The Hartree–Fock weight in the methaniminium ion, from energy moments

The methaniminium ion, H₂CNH₂⁺, has the twofold axis z pointing from C to N, and its two ends twisted by τ from the planar (yz) form. It has C–H = 1.10 Å, C–N = 1.28 Å, N–H′ = 1.03 Å, ∠HCN = 120°, ∠H′NC = 122° and τ = 0°. Ĥ is the Coulomb Hamiltonian of 8 electrons (8 more are frozen) in 9 orbitals: 1b₂² 5a₁² 2b₂² 1b₁² of Hartree–Fock (RHF) in cc-pVDZ, and the lowest 5 of the 6 virtual combinations closest to the STO-3G space. Its rounded integrals define a finite-basis problem, not the continuum one. Energies are in mEh, with totals counted from E(RHF) = −94.394 Eh. The Fock levels are 1b₂ −1022 (48% on N), 5a₁ −963 (41% on C), 2b₂ −832, 1b₁ −777 (72% on N), 2b₁ −57 (72% on C), 3b₂ 239 (40% on H′), 6a₁ 246 (61% on H′), 7a₁ 310 (57% on H) and 4b₂ 506. Percentages are uncertified weights of orbitals on sets of like atoms and, below, of vectors in excitations i → a of the RHF determinant (only the largest are listed).

ψ is the lowest of 1408 ¹A₁ states (in C₂v), with energy E₀. Bound w = |⟨Φ|ψ⟩|², for the RHF determinant Φ, from its Lanczos coefficients a_k (diagonal) and b_k, which encode its energy moments, and a sharp floor under the second level. Bounds are rounded outwards. Widths are taken from the printed bounds; other table entries, intermediate steps and diagnostics use unrounded values.

As exceptions, (V/D)², the share of the variance and the share of the slack come from the printed numbers.

The second ¹A₁ level (85% 1b₁ → 2b₁), rounded down, is β = 380. A verified Cholesky factorization of Ĥ − β plus a rank-one term proves that only ψ lies below it (this step needs the whole matrix, and is not timed below). So w is Φ's whole weight below 380. These are the heaviest excitations in ψ, each with the norm V and mean energy D of its part of ĤΦ, and the first-order weight (V/D)² (all uncertified):
excitation | coupling V | energy D | (V/D)² | weight in ψ
1b₁² → 2b₁² | 133 | 881 | 0.023 | 0.022
1b₂ 2b₂ → 3b₂ 4b₂ | 113 | 2136 | 0.0028 | 0.0034
1b₁ → 2b₁ | 0 | – | 0 | 0.0030
1b₂ 1b₁ → 2b₁ 4b₂ | 99 | 1782 | 0.0031 | 0.0025
5a₁ 2b₂ → 7a₁ 4b₂ | 77 | 1984 | 0.0015 | 0.0016

Their V² make up 48% of the variance, b₁² = 311.73². With a₁ = 0, Cantelli's inequality gives w ≥ 380²/(380² + 311.73²) ≈ 0.597. Next, a₂ = 1695.84, so the Ritz values are 847.92 ∓ √(847.92² + 311.73²) = −55.49 and 1751.33. As E₀ is below the first, averaging (Ĥ − 1751.33)² in Φ gives w ≤ (311.73² + 1751.33²)/1806.82² ≈ 0.970 (Gauss). For the other side, the pivots of the Lanczos matrix minus β start from d₁ = −380, with d₂ = 1695.84 − 380 + 311.73²/380 = 1571.6. Closing the chain with a* = β + b₂²/d₂ = 380 + 596.11²/1571.6 = 606.1 makes β an eigenvalue, with the levels −77.5, 380 and 1999.5 (Gauss–Radau) and the lowest eigenvector (1, −0.2487, 0.2168). No spectrum with these moments has less weight below β (Chebyshev–Markov–Stieltjes), so w ≥ 1/(1 + 0.2487² + 0.2168²) ≈ 0.901.

Repeating this for 9 steps (16 ms to find a_k and b_k), the lowest levels also enclose E₀ (Lehmann, Ritz). The last column uses the uncertified w = 0.95065:
k | a_k | b_k | d_k | a* | E₀ ≥ | E₀ ≤ | w ≥ | w ≤ | width/(1 − w)
1 | 0 | 312 | −380 | 124 | −255.8 | 0 | 0.597 | 1 | 8.2
2 | 1696 | 596 | 1572 | 606 | −77.6 | −55.4 | 0.901 | 0.970 | 1.4
3 | 2224 | 1251 | 1618 | 1348 | −66.5 | −60.6 | 0.938 | 0.962 | 0.49
4 | 2695 | 1289 | 1348 | 1613 | −64.5 | −62.6 | 0.9464 | 0.9559 | 0.19
5 | 3516 | 1744 | 1904 | 1978 | −63.88 | −63.19 | 0.9494 | 0.9536 | 0.085
6 | 3581 | 2002 | 1602 | 2882 | −63.74 | −63.44 | 0.9502 | 0.9524 | 0.045
7 | 4568 | 2211 | 1685 | 3280 | −63.70 | −63.57 | 0.95056 | 0.95152 | 0.019
8 | 4389 | 1889 | 1109 | 3599 | −63.686 | −63.647 | 0.95062 | 0.95097 | 0.0071
9 | 4724 | 1872 | 1125 | 3494 | −63.6833 | −63.6733 | 0.950643 | 0.950742 | 0.0020

At k = 3, 53% of the slack is in the lower bound, whose spectrum puts 0.033 at 380. The true second level has 0.010, and the heaviest excited levels have 0.010 at 380 (85% 1b₁ → 2b₁), 0.010 at 885 (67% 1b₁² → 2b₁²) and 0.0023 at 1972 (21% 1b₂ 2b₂ → 3b₂ 4b₂), uncertified. Lowering β to 158 or 25 would leave w ≥ 0.888 or 0.655. Knowing E₀ = −63.68 would give Eckart's w ≥ 380/443.68 ≈ 0.856, and Gordon's w ≤ 1/(1 + (63.68/311.73)²) ≈ 0.960, and then [0.943, 0.955] at k = 2, [0.9487, 0.9519] at k = 3 and [0.95023, 0.95121] at k = 4.